Two coupled potential curves

(a) A particle on the line with two internal states has H = −d²/dx² + [[V₁, C], [C, V₂]] (ħ²/2m = 1), with V₁ = 4x², V₂ = 4x² − x and C = x/2. Enclose its lowest energy E₀.
(b) As in (a), with V₂ = 4x² − 2x.
(c) As in (a), with V₂ = 4x² − 6x.

Bounds are rounded outwards (lower ones down, upper ones up). Gaps and percentages come from the rounded numbers as printed.

(a) Each channel obeys −d²/dx² ≥ W′ − W² with a W of its own. So with Uᵢ = Vᵢ + Wᵢ′ − Wᵢ², H ≥ E if U₁ > E and (U₁ − E)(U₂ − E) ≥ C² everywhere.

Take W₁ = W₂ = 5x/3 − 1/6, and E = 17/12. Then
  U₁ − E = 11x²/9 + 5x/9 + 2/9 = (11/9)(x + 5/22)² + 7/44
  U₂ − E = 11x²/9 − 4x/9 + 2/9
  (U₁ − E)(U₂ − E) − C² = 121x⁴/81 + 11x³/81 + 5x²/108 + 2x/81 + 4/81 = (121/81)x²(x + 1/22)² + (7/162)(x + 2/7)² + 26/567
so E₀ ≥ 17/12 > 1.41.

Take W₁ = 7x/4 and W₂ = 2x − 1/4, and E = 8/5. Then
  U₁ − E = 15x²/16 + 3/20
  U₂ − E = 27/80
  (U₁ − E)(U₂ − E) − C² = 17x²/256 + 81/1600
so E₀ ≥ 8/5 = 1.6.

Upper bound. Put exp(−a(x − bᵢ)²/2) in channel i, with overlap exp(−a(b₁ − b₂)²/4). For a = 2, b₁ = 1/6 and b₂ = 1/6, the channels' energies are 1 + 1 + 1/9 = 19/9 and 1 + 1 − 1/18 = 35/18, and their coupling is 1/12. So E₀ ≤ 73/36 − √((1/12)² + 1/144) = 73/36 − √2/12 < 1.91.

So 1.60 ≤ E₀ ≤ 1.91, a gap of 16% of the height above the lower adiabatic curve's minimum (2.00). Numerically (uncertified) E₀ ≈ 1.909. On the same scale the lower bounds 1.41 and 1.60 miss it by 25% and 15%, and the upper by under 0.1%.

(b) Take W₁ = W₂ = 5x/3 − 1/3, and E = 6/5. Then
  U₁ − E = 11x²/9 + 10x/9 + 16/45 = (11/9)(x + 5/11)² + 17/165
  U₂ − E = 11x²/9 − 8x/9 + 16/45
  (U₁ − E)(U₂ − E) − C² = 121x⁴/81 + 22x³/81 − 199x²/540 + 32x/405 + 256/2025 = (121/81)(x² + x/11 − 1/5)² + (1/15)(x + 1)² + 3x²/20
so E₀ ≥ 6/5 = 1.2.

Take W₁ = 5x/3 and W₂ = 2x − 1/2, and E = 3/2. Then
  U₁ − E = 11x²/9 + 1/6
  U₂ − E = 1/4
  (U₁ − E)(U₂ − E) − C² = x²/18 + 1/24
so E₀ ≥ 3/2 = 1.5.

For a = 2, b₁ = 1/4 and b₂ = 1/4, the channels' energies are 1 + 1 + 1/4 = 9/4 and 1 + 1 − 1/4 = 7/4, and their coupling is 1/8. So E₀ ≤ 2 − √((1/4)² + 1/64) = 2 − √5/8 < 1.7205.

So 1.5000 ≤ E₀ ≤ 1.7205, a gap of 11% of the height above the lower adiabatic curve's minimum (2.00). Numerically (uncertified) E₀ ≈ 1.71962. On the same scale the lower bounds 1.2000 and 1.5000 miss it by 26% and 11%, and the upper by 0.044%.

(c) Take W₁ = W₂ = 3x/2 − 1, and E = −1. Then
  U₁ − E = 7x²/4 + 3x + 3/2 = (3/2)(x + 1)² + x²/4
  U₂ − E = 7x²/4 − 3x + 3/2
  (U₁ − E)(U₂ − E) − C² = 49x⁴/16 − 4x² + 9/4 = (16/9)(x² − 9/8)² + 185x⁴/144
so E₀ ≥ −1.

Take W₁ = x/2 and W₂ = 2x − 3/2, and E = −1/3. Then
  U₁ − E = 15x²/4 + 5/6
  U₂ − E = 1/12
  (U₁ − E)(U₂ − E) − C² = x²/16 + 5/72
so E₀ ≥ −1/3 > −0.334.

For a = 2, b₁ = 3/4 and b₂ = 3/4, the channels' energies are 1 + 1 + 9/4 = 17/4 and 1 + 1 − 9/4 = −1/4, and their coupling is 3/8. So E₀ ≤ 2 − √((9/4)² + 9/64) = 2 − 3√37/8 < −0.281.

So −0.334 ≤ E₀ ≤ −0.281, a gap of 2.7% of the height above the lower adiabatic curve's minimum (2.00). Numerically (uncertified) E₀ ≈ −0.2811. On the same scale the lower bounds −1.000 and −0.334 miss it by 36% and 2.6%, and the upper by under 0.01%.